The electric field gradient at O in GaO⁻ from energy bounds alone

GaO⁻ has a bond of 1.72 Å, with z pointing from Ga to O. Ĥ is the Coulomb Hamiltonian of 8 electrons (32 more are frozen) in 7 orbitals: 9σ² 4π⁴ 10σ² of Hartree–Fock (RHF) in aug-cc-pVDZ, and the 3 virtual combinations closest to the STO-3G space. Its rounded integrals define a finite-basis problem, not the continuum one. Energies are in mEh, with totals counted from E(RHF) = −1998.092 Eh. The Fock levels are 9σ −271 (61% on O), 4π −164 (85% on O), 10σ −106 (75% on Ga), 5π 403 (86% on Ga) and 11σ 668 (73% on Ga). Percentages are uncertified weights of orbitals on atoms and, below, of vectors in excitations i → a of the RHF determinant (only the largest are listed).

ψ is the lowest of 142 ¹A₁ states (in C₂v), and A is the electric field gradient at O, Σq(3z² − r²)/r⁵ over all other charges q, about that nucleus (in a.u.). Operators are projected on these states. Enclose ⟨A⟩ in ψ from the concavity of the lowest energy of Ĥ + λA, using a sharp floor under the second level and these trial states, found anew at each λ in fixed orbitals: configuration interaction truncated by excitation rank. Bounds are rounded outwards. Widths are taken from the printed bounds; other table entries, intermediate steps and diagnostics use unrounded values.

As exceptions, the worked example's bounds on ⟨A⟩, its δ, each λ* and ratios quoted in the text come from the printed numbers. The Ritz bound U is rounded up, and Temple's L down.

Shell by shell, RHF gives 0.055 (nuclei and frozen electrons) − 2×1.754 (9σ) + 4×1.265 (4π) − 2×0.844 (10σ) ≈ −0.08. A's spectrum lies between A₋ = −8.1 and A₊ = 6.8. With ψ as a trial state, the lowest ¹A₁ level of Ĥ + λ(A + 0.1) obeys E₀(λ) ≤ E₀(0) + λ(⟨A⟩ + 0.1). So ⟨A⟩ is enclosed by a Ritz bound U ≥ E₀(0) and Temple's L = E − σ²/(β − E) ≤ E₀(±λ), where E and σ are a trial state's mean energy and spread. β is the second level (at λ = 0, 89% 4π → 5π) rounded down, and is proved by an untimed Cholesky factorization after lifting the lowest state. λ is in mEh per a.u.

CISDT (72 functions) has U = −60.65. At λ = 20, L = −75.366 − 46.819²/(151 + 75.366) ≈ −85.05, so ⟨A⟩ ≥ −0.1 + (−85.05 + 60.65)/20 ≈ −1.4. At λ = −20, L = −64.582 − 45.138²/(192 + 64.582) ≈ −72.53, so ⟨A⟩ ≤ −0.1 + (−60.65 + 72.53)/20 ≈ 0.5.
λ | E | σ | β | L | ⟨A⟩
−100 | −262.71 | 78.7 | −29 | −289.24 | ≤ 2.2
−50 | −107.94 | 49.1 | 198 | −115.84 | ≤ 1.1
−20 | −64.58 | 45.1 | 192 | −72.53 | ≤ 0.5
−10 | −60.14 | 44.7 | 185 | −68.28 | ≤ 0.7
−5 | −59.79 | 44.6 | 180 | −68.08 | ≤ 1.4
0 | −60.66 | 44.6 | 176 | −69.08 | –
5 | −62.69 | 44.8 | 170 | −71.34 | ≥ −2.3
10 | −65.86 | 45.3 | 164 | −74.78 | ≥ −1.6
20 | −75.37 | 46.8 | 151 | −85.05 | ≥ −1.4
50 | −125.47 | 57.5 | 99 | −140.20 | ≥ −1.7
100 | −259.91 | 86.5 | −22 | −291.37 | ≥ −2.5

Summed over excited states, the uncertified curvature −E₀″(0) is χ = 2×2.49²/335 (65% 4π → 5π) + 2×1.18²/633 (32% 4π² → 5π²) + 2×1.13²/650 (45% 4π² → 5π²) + … ≈ 0.0472. If the uncertainty δ = U − L(0) = 8.43 and χ stayed constant, ±λ would give a width of 2δ/λ + χλ, which is least, 1.8, at λ* = √(16.86/0.0472) ≈ 19. Of the actual 1.9, rounding aside, about 52% comes from curvature, 42% from the errors of L and the rest from the error of U.

For each trial space, trying round λ in a range set by λ*, the excitation gap and A's spread, and with the width in units of 0.314, the distance from RHF's −0.081 to the uncertified true −0.395:
trial | dimension | ms each | δ | λ* | best λ tried | lower | upper | width
RHF | 1 | <0.1 | 370 | 130 | ±50 | A₋ | A₊ | 47
CISD | 30 | 0.1 | 63 | 52 | ±50 | −3.3 | 1.9 | 17
CISDT | 72 | 0.2 | 8.4 | 19 | ±20 | −1.4 | 0.5 | 6.1
CISDTQ | 121 | 0.3 | 2.6 | 10 | ±10 | −0.92 | 0.09 | 3.2
CISDTQ5 | 137 | 0.4 | 0.18 | 2.8 | ±2 | −0.54 | −0.26 | 0.89

From CISDT to CISDTQ5, δ shrinks 47-fold and the width 6.8-fold. The RHF value, −0.081, is first excluded by CISDTQ5, and that proves that correlation in this space lowers ⟨A⟩ by 0.17 to 0.46 a.u. ⟨A⟩ is negative, as CISDTQ5 is the first to prove. Of the uncertified shift, −0.314, changes of occupation (chiefly 9σ −0.021, 4π −0.083, 10σ −0.033, 5π +0.109 and 11σ +0.028) supply −0.035. The other −0.279 is off-diagonal, A_pq times the density matrix, with its largest terms from 4π–5π (4×0.744×(−0.0649) ≈ −0.19), 10σ–11σ (2×1.08×(−0.0532) ≈ −0.11) and 9σ–11σ (2×1.55×0.0121 ≈ 0.038).

Varying Ga–O, with new orbitals but λ kept near its best value above, CISDTQ5 gives:
Ga–O | RHF value | β − U | δ | λ | lower | upper
1.50 Å | −0.46 | 296 | 0.053 | ±2 | −0.74 | −0.61
1.72 Å | −0.08 | 238 | 0.18 | ±2 | −0.54 | −0.26
2.00 Å | 0.44 | 177 | 0.40 | ±5 | −0.32 | 0.16
2.30 Å | 1.23 | 126 | 0.38 | ±2 | 0.11 | 0.66
2.80 Å | 3.81 | 72 | 0.019 | ±1 | 2.37 | 2.53

So ⟨A⟩ has opposite signs at 1.72 Å and 2.30 Å.